The monomer–dimer gas on a three-dimensional net with coordination 4 and 6

The infinite net has sites A, B and C in each cell (r₁,r₂,r₃). The bonds are A–A(0,0,1), A–B, A–B(0,0,−1), A–C(1,−1,0), A–C(1,0,−1), B–C, B–C(0,−1,0), C–C(0,0,1) and their translates, where a bare letter means cell 0. Dimers cover bonds, no two sharing a site, with activity z = 1. Bound the pressure p = lim (ln Z)/N per site.

Bounds are rounded outwards (lower ones down, upper ones up). Gaps and percentages come from the printed numbers.

By Heilmann–Lieb the matching polynomial's roots are real, with squares x ≤ 4(6 − 1) = 20. So p is the mean of g(x) = ½ ln(1 + x), whose derivatives alternate in sign. By Godsil, ⟨xᵏ⟩ counts closed walks of length 2k on the tree of self-avoiding paths.

From A, the paths of 1, 2, … steps number 6, 26, 110, 478, 2054, and the closed walks of 2, 4, … steps 6, 6² + 4×5 + 2×3 = 62, 6³ + 2×6×26 + 4×5² + 2×3² + 110 = 756, then 10030 and 140144.
From B, the paths of 1, 2, … steps number 4, 20, 90, 386, 1636, and the closed walks of 2, 4, … steps 4, 4² + 4×5 = 36, 4³ + 2×4×20 + 4×5² + 90 = 414, then 5340 and 73532.
From C, the paths of 1, 2, … steps number 6, 26, 114, 490, 2082, and the closed walks of 2, 4, … steps 6, 6² + 4×5 + 2×3 = 62, 6³ + 2×6×26 + 4×5² + 2×3² + 114 = 760, then 10150 and 142720.
With one ring of 3 bonds per cell, the mean first departs from that on the tree of all non-reversing paths at k = 3: 1936/3 − 6×1/3 = 1930/3.

For k = 0, 1, …, the moments mₖ = ⟨xᵏ⟩ begin 1, 16/3, 160/3, 1930/3, 25520/3, 356396/3, 5160886/3, 25562386. The means of (20 − x)xᵏ begin 44/3, 160/3, 1270/3, 4360, 154004/3, 655678.

A Gauss, Radau or Lobatto rule replaces the spectrum by a few weighted nodes with the same moments up to order K, fixing none, one or both ends of x's range as nodes. The others are the roots of a polynomial that is orthogonal under the weight which vanishes at those ends. The rule integrates a Hermite interpolant of g, whose remainder has one sign, so rules with a node at 0 give lower bounds and the others upper bounds.
K = 1: Lobatto gives (11/15) g(0) + (4/15) g(20), so p ≥ 0.405.
   Gauss gives g(16/3), so p ≤ 0.923.
K = 2: Radau gives (7/15) g(0) + (8/15) g(10), so p ≥ 0.639.
   Radau gives (121/135) g(40/11) + (14/135) g(20) ≈ 0.6874 + 0.1579, so p ≤ 0.846.
K = 3: Lobatto gives (757/1905) g(0) + 0.5570 g(127/16) + (44/965) g(20) ≈ 0 + 0.610 + 0.069, so p ≥ 0.679.
   Gauss, from the roots of 112x² − 1615x + 2640, gives 0.6760 g(1.880) + 0.3240 g(12.54) ≈ 0.358 + 0.422, so p ≤ 0.780.
K = 4: Radau, from the roots of 264x² − 4976x + 17915, gives 0.30457 g(0) + 0.48103 g(4.8464) + 0.21440 g(14.002) ≈ 0 + 0.425 + 0.290, so p ≥ 0.715.
   Radau, from the roots of 1514x² − 18616x + 23995, gives 0.6077 g(1.463) + 0.37110 g(10.833) + 0.02121 g(20) ≈ 0.2739 + 0.4585 + 0.0323, so p ≤ 0.765.
K = 5: Lobatto, from the roots of 23995x² − 401452x + 1224934, gives 0.2740 g(0) + 0.4564 g(4.015) + 0.2596 g(12.72) + 0.01000 g(20) ≈ 0 + 0.368 + 0.340 + 0.015, so p ≥ 0.723.
   Gauss, from the roots of 81845x³ − 1898376x² + 10683370x − 8384870, gives 0.49373 g(0.9335) + 0.35455 g(7.370) + 0.15172 g(14.89) ≈ 0.163 + 0.377 + 0.210, so p ≤ 0.750.

Gaps are relative to the last row's midpoint, p ≈ 0.738, and K = 9 is skipped.
K | p ≥ | p ≤ | gap/p
6 | 0.731 | 0.746 | 2.0%
7 | 0.7335 | 0.7413 | 1.1%
8 | 0.7358 | 0.7402 | 0.60%
10 | 0.7371 | 0.7386 | 0.20%
11 | 0.73737 | 0.73815 | 0.11%
These rules and 11 exact moments took 1 s. The Mayer series begins 8/3 − 40/3 + 965/9 − 3190/3 ≈ −966.8, with growing terms. Over a range of z, K = 8 gives:
z | p ≥ | p ≤
1/4 | 0.354068 | 0.354135
1/2 | 0.52649 | 0.52722
1 | 0.7358 | 0.7402
2 | 0.974 | 0.990
4 | 1.232 | 1.271
10 | 1.591 | 1.680

The covered share of the sites is ρ = ⟨zx/(1 + zx)⟩. Its derivatives in x alternate too, and the rules without the top node are Padé approximants. These are the first few.
ρ ≤ 16z/(3 + 16z) ≤ 0.8422
ρ ≥ 16z/(3 + 30z) ≥ 0.4848
ρ ≤ (1792z + 7920z²)/(336 + 4845z + 7920z²) ≤ 0.7414
ρ ≥ (4224z + 37376z²)/(792 + 14928z + 53745z²) ≥ 0.5988
ρ ≤ (1309520z + 17278816z² + 25154610z³)/(245535 + 5695128z + 32050110z² + 25154610z³) ≤ 0.6928
K = 11 gives 0.6565 ≤ ρ ≤ 0.6610. The Bethe approximation, which ignores rings, gives p ≈ 0.73892, and that lies 0.10% of p above the upper bound.